Squares of differential operators for a quartic dispersion

(a) On the line, with p = −i d/dx, let H = p⁴ + (1/2)p² + (1/2)x⁴ + 6x². Enclose E₀, the infimum of ⟨H⟩.
(b) As in (a), with H = p⁴ + (1/2)p² + 2x⁴ + 6x².
(c) As in (a), with H = p⁴ + (1/2)p² + 3x⁴ + 6x².

Bounds are rounded outwards (lower ones down, upper ones up). Gaps and percentages come from the rounded numbers as printed.

(a) H is real, so take ψ real. Products are reduced by parts: ∫fψψ′ = −½∫f′ψ², ∫fψ′ψ″ = −½∫f′ψ′² and ∫fψψ″ = ∫(½f″ψ² − fψ′²).

The squares
  ‖ψ″ + (4/5)ψ‖² = ⟨p⁴ − (8/5)p² + 16/25⟩
  (1/2)‖x²ψ − (2/5)ψ‖² = ⟨(1/2)x⁴ − (2/5)x² + 2/25⟩
  (21/10)‖ψ′ + (12/7)xψ‖² = ⟨(21/10)p² + (216/35)x² − 18/5⟩
  (8/35)‖xψ‖² = ⟨(8/35)x²⟩
add up to ⟨H − 72/25⟩, so E₀ ≥ 72/25 = 2.88.

Mixing xψ′ into the squares does better:
  ‖ψ″ + (7/10)x²ψ + (47/40)xψ′ + (41/40)ψ‖² = ⟨p⁴ − (31/1600)px²p − (129/40)p² + (49/100)x⁴ − (413/400)x² + 997/800⟩
  (1/100)‖x²ψ + (1/4)xψ′ − (7/4)ψ‖² = ⟨(1/1600)px²p + (1/100)x⁴ − (17/400)x² + 7/200⟩
  (3/160)‖xψ′‖² = ⟨(3/160)px²p⟩
  (149/40)‖ψ′ + (205/149)xψ‖² = ⟨(149/40)p² + (8405/1192)x² − 41/8⟩
  (71/2980)‖xψ‖² = ⟨(71/2980)x²⟩
These add up to ⟨H − 123/32⟩, so E₀ ≥ 123/32 > 3.843.

The state e^(−2x²/3) has ⟨p⁴⟩ = 4/3, ⟨p²⟩ = 2/3, ⟨x⁴⟩ = 27/64 and ⟨x²⟩ = 3/8, so E₀ ≤ 4/3 + 1/3 + 27/128 + 9/4 = 1585/384 < 4.128.

The state (1 − x²/8)e^(−x²/2) has ⟨p⁴⟩ = 1113/908, ⟨p²⟩ = 295/454, ⟨x⁴⟩ = 393/908 and ⟨x²⟩ = 175/454, so E₀ ≤ 1113/908 + 295/908 + 393/1816 + 525/227 = 7409/1816 < 4.080.

So 3.843 ≤ E₀ ≤ 4.080, a gap of 5.9% of the height above the least value of H's Weyl symbol (4.04). Numerically (uncertified) E₀ ≈ 4.0416. On the same scale the lower bounds 2.880 and 3.843 miss it by 29% and 4.9%, and the upper bounds 4.128 and 4.080 by 2.1% and 0.95%.

(b) The squares
  ‖ψ″ + ψ‖² = ⟨p⁴ − 2p² + 1⟩
  2‖x²ψ − (1/6)ψ‖² = ⟨2x⁴ − (2/3)x² + 1/18⟩
  (5/2)‖ψ′ + (8/5)xψ‖² = ⟨(5/2)p² + (32/5)x² − 4⟩
  (4/15)‖xψ‖² = ⟨(4/15)x²⟩
add up to ⟨H − 53/18⟩, so E₀ ≥ 53/18 > 2.944.

Mixing xψ′ into the squares does better:
  ‖ψ″ + (7/5)x²ψ + (33/20)xψ′ + (23/20)ψ‖² = ⟨p⁴ − (31/400)px²p − (79/20)p² + (49/25)x⁴ − (371/100)x² + 89/40⟩
  (1/25)‖x²ψ + xψ′ − (1/4)ψ‖² = ⟨(1/25)px²p + (1/25)x⁴ − (7/50)x² + 1/80⟩
  (3/80)‖xψ′ + (1/3)ψ‖² = ⟨(3/80)px²p − 1/120⟩
  (89/20)‖ψ′ + (132/89)xψ‖² = ⟨(89/20)p² + (4356/445)x² − 33/5⟩
  (109/1780)‖xψ‖² = ⟨(109/1780)x²⟩
These add up to ⟨H − 1049/240⟩, so E₀ ≥ 1049/240 > 4.370.

The state e^(−3x²/4) has ⟨p⁴⟩ = 27/16, ⟨p²⟩ = 3/4, ⟨x⁴⟩ = 1/3 and ⟨x²⟩ = 1/3, so E₀ ≤ 27/16 + 3/8 + 2/3 + 2 = 227/48 < 4.730.

The state (1 − x²/6)e^(−x²/2) has ⟨p⁴⟩ = 235/164, ⟨p²⟩ = 175/246, ⟨x⁴⟩ = 59/164 and ⟨x²⟩ = 29/82, so E₀ ≤ 235/164 + 175/492 + 59/82 + 87/41 = 1139/246 < 4.631.

So 4.370 ≤ E₀ ≤ 4.631, a gap of 5.7% of the height above the least value of H's Weyl symbol (4.59). Numerically (uncertified) E₀ ≈ 4.5889. On the same scale the lower bounds 2.944 and 4.370 miss it by 36% and 4.8%, and the upper bounds 4.730 and 4.631 by 3.1% and 0.92%.

(c) The squares
  ‖ψ″ + (3/4)ψ‖² = ⟨p⁴ − (3/2)p² + 9/16⟩
  3‖x²ψ − (1/3)ψ‖² = ⟨3x⁴ − 2x² + 1/3⟩
  2‖ψ′ + 2xψ‖² = ⟨2p² + 8x² − 4⟩
add up to ⟨H − 149/48⟩, so E₀ ≥ 149/48 > 3.104.

Mixing xψ′ into the squares does better:
  ‖ψ″ + (43/25)x²ψ + (46/25)xψ′ + (6/5)ψ‖² = ⟨p⁴ − (34/625)px²p − (106/25)p² + (1849/625)x⁴ − (3354/625)x² + 334/125⟩
  (26/625)‖x²ψ + (11/13)xψ′ − (15/26)ψ‖² = ⟨(242/8125)px²p + (26/625)x⁴ − (96/625)x² + 111/3250⟩
  (8/325)‖xψ′ + (1/2)ψ‖² = ⟨(8/325)px²p − 2/325⟩
  (237/50)‖ψ′ + (368/237)xψ‖² = ⟨(237/50)p² + (67712/5925)x² − 184/25⟩
  (544/5925)‖xψ‖² = ⟨(544/5925)x²⟩
These add up to ⟨H − 233/50⟩, so E₀ ≥ 233/50 = 4.66.

The state e^(−3x²/4) has ⟨p⁴⟩ = 27/16, ⟨p²⟩ = 3/4, ⟨x⁴⟩ = 1/3 and ⟨x²⟩ = 1/3, so E₀ ≤ 27/16 + 3/8 + 1 + 2 = 81/16 < 5.063.

The state (1 − x²/5)e^(−x²/2) has ⟨p⁴⟩ = 537/332, ⟨p²⟩ = 127/166, ⟨x⁴⟩ = 105/332 and ⟨x²⟩ = 55/166, so E₀ ≤ 537/332 + 127/332 + 315/332 + 165/83 = 1639/332 < 4.937.

So 4.660 ≤ E₀ ≤ 4.937, a gap of 5.7% of the height above the least value of H's Weyl symbol (4.90). Numerically (uncertified) E₀ ≈ 4.8986. On the same scale the lower bounds 3.104 and 4.660 miss it by 37% and 4.9%, and the upper bounds 5.063 and 4.937 by 3.4% and 0.78%.